The bottom of a frustrated band on an infinite decorated chain of four sites per cell

The operator cᵢ† puts a particle on site i. H is the sum of h over all shifts of the site numbers by multiples of 4. Enclose the lowest one-particle energy E₀ for
  (a) h = (c₁†c₃ + c₁†c₄ + 2c₂†c₃ + 2c₂†c₄ + c₂†c₅ + c₄†c₅ + c₄†c₆ + h.c.) + 2c₂†c₂
  (b) h = (−c₁†c₃ + c₁†c₄ + c₂†c₃ + c₂†c₄ + c₂†c₅ − c₄†c₅ − c₄†c₆ + h.c.) + 2c₁†c₁ − c₂†c₂ − c₃†c₃ − c₄†c₄
  (c) h = (−c₁†c₃ − c₁†c₄ − c₂†c₃ − c₂†c₄ − c₂†c₅ − c₄†c₅ + 2c₄†c₆ + h.c.) + 2c₁†c₁ + 2c₃†c₃ − c₄†c₄
  (d) h = (−2c₁†c₃ + 2c₁†c₄ + 2c₂†c₃ + 2c₂†c₄ − 2c₂†c₅ + 2c₄†c₅ − 2c₄†c₆ + h.c.) − c₂†c₂ − c₃†c₃ − c₄†c₄

Bounds are rounded outwards (lower ones down, upper ones up). Percentages come from the rounded numbers as printed.

(a) For amplitudes that gain a phase z = exp(ik) per cell, H becomes
  [0, z⁻¹, 1, 1 + z⁻¹]
  [z, 2, 2, 2 + z⁻¹]
  [1, 2, 0, 0]
  [1 + z, 2 + z, 0, 0]
Making every hopping negative can only lower E₀, as replacing ψ by |ψ| shows. The least ratio Hψ/ψ of any positive ψ is then a lower bound (Barta). With all hoppings negative and z = 1, (5, 5, 4, 6) goes to (−21, −21, −15, −25), so E₀ ≥ −21/5 = −4.2.

With the true signs, and x = cos k in [−1, 1], the leading minors of H + 3.3 are
  3.3
  16.49
  4x + 35.917 ≥ 31.917, least at x = −1
  13.2x² − 45.54x + 36.6961 ≥ 4.3561, least at x = 1
The last is never negative and the others are positive, so by Sylvester's criterion E₀ ≥ −3.3. But det(H + 3.2) = 12.8x² − 42.24x + 25.4736 is −3.9664 at x = 1, so a level lies below −3.2.

Hence −3.3 ≤ E₀ ≤ −3.2, a gap of 2.7% of the upper bound's depth below the spectrum's mean (at 1/2). Numerically (uncertified) E₀ ≈ −3.2496, so the lower bound has 50% of the slack.

(b) Now H(z) is
  [2, z⁻¹, −1, 1 − z⁻¹]
  [z, −1, 1, 1 − z⁻¹]
  [−1, 1, −1, 0]
  [1 − z, 1 − z, 0, −1]
With all hoppings negative and z = 1, (3, 5, 3, 5) goes to (−12, −21, −11, −21), so E₀ ≥ −21/5 = −4.2.

With the true signs, the leading minors of H + 3.9 are
  5.9
  16.11
  −2x + 37.919 ≥ 35.919, least at x = 1
  −11.6x² + 48.84x + 66.9251 ≥ 6.4851, least at x = −1
So E₀ ≥ −3.9. But det(H + 3.8) = −11.2x² + 45.76x + 55.2416 is −1.7184 at x = −1, so a level lies below −3.8.

Hence −3.9 ≤ E₀ ≤ −3.8, a gap of 2.8% of the upper bound's depth below the spectrum's mean (at −1/4). Numerically E₀ ≈ −3.8223, so the lower bound has 78% of the slack.

(c) Now H(z) is
  [2, −z⁻¹, −1, −1 − z⁻¹]
  [−z, 0, −1, −1 + 2z⁻¹]
  [−1, −1, 2, 0]
  [−1 − z, −1 + 2z, 0, −1]
With all hoppings negative and z = 1, (3, 5, 2, 6) goes to (−13, −23, −4, −27), so E₀ ≥ −23/5 = −4.6.

With the true signs, the leading minors of H + 3.7 are
  5.7
  20.09
  −2x + 105.113 ≥ 103.113, least at x = 1
  45.6x² + 93.78x + 53.9751 ≥ 5.7951, least at x = −1
So E₀ ≥ −3.7. But det(H + 3.6) = 44.8x² + 91.12x + 33.3296 is −12.9904 at x = −1, so a level lies below −3.6.

Hence −3.7 ≤ E₀ ≤ −3.6, a gap of 2.3% of the upper bound's depth below the spectrum's mean (at 3/4). Numerically E₀ ≈ −3.6703, so the upper bound has 70% of the slack.

(d) Now H(z) is
  [0, −2z⁻¹, −2, 2 + 2z⁻¹]
  [−2z, −1, 2, 2 − 2z⁻¹]
  [−2, 2, −1, 0]
  [2 + 2z, 2 − 2z, 0, −1]
With all hoppings negative and z = 1, (5, 6, 3, 6) goes to (−42, −46, −25, −50), so E₀ ≥ −42/5 = −8.4.

With the true signs, the leading minors of H + 6.5 are
  6.5
  31.75
  16x + 126.625 ≥ 110.625, least at x = −1
  176x² + 132x + 56.4375 ≥ 31.6875, least at x = −0.375
So E₀ ≥ −6.5. But det(H + 6.4) = 172.8x² + 129.6x + 17.6896 is −6.5024 at x = −0.4, so a level lies below −6.4.

Hence −6.5 ≤ E₀ ≤ −6.4, a gap of 1.8% of the upper bound's depth below the spectrum's mean (at −3/4). Numerically E₀ ≈ −6.4179, so the lower bound has 82% of the slack.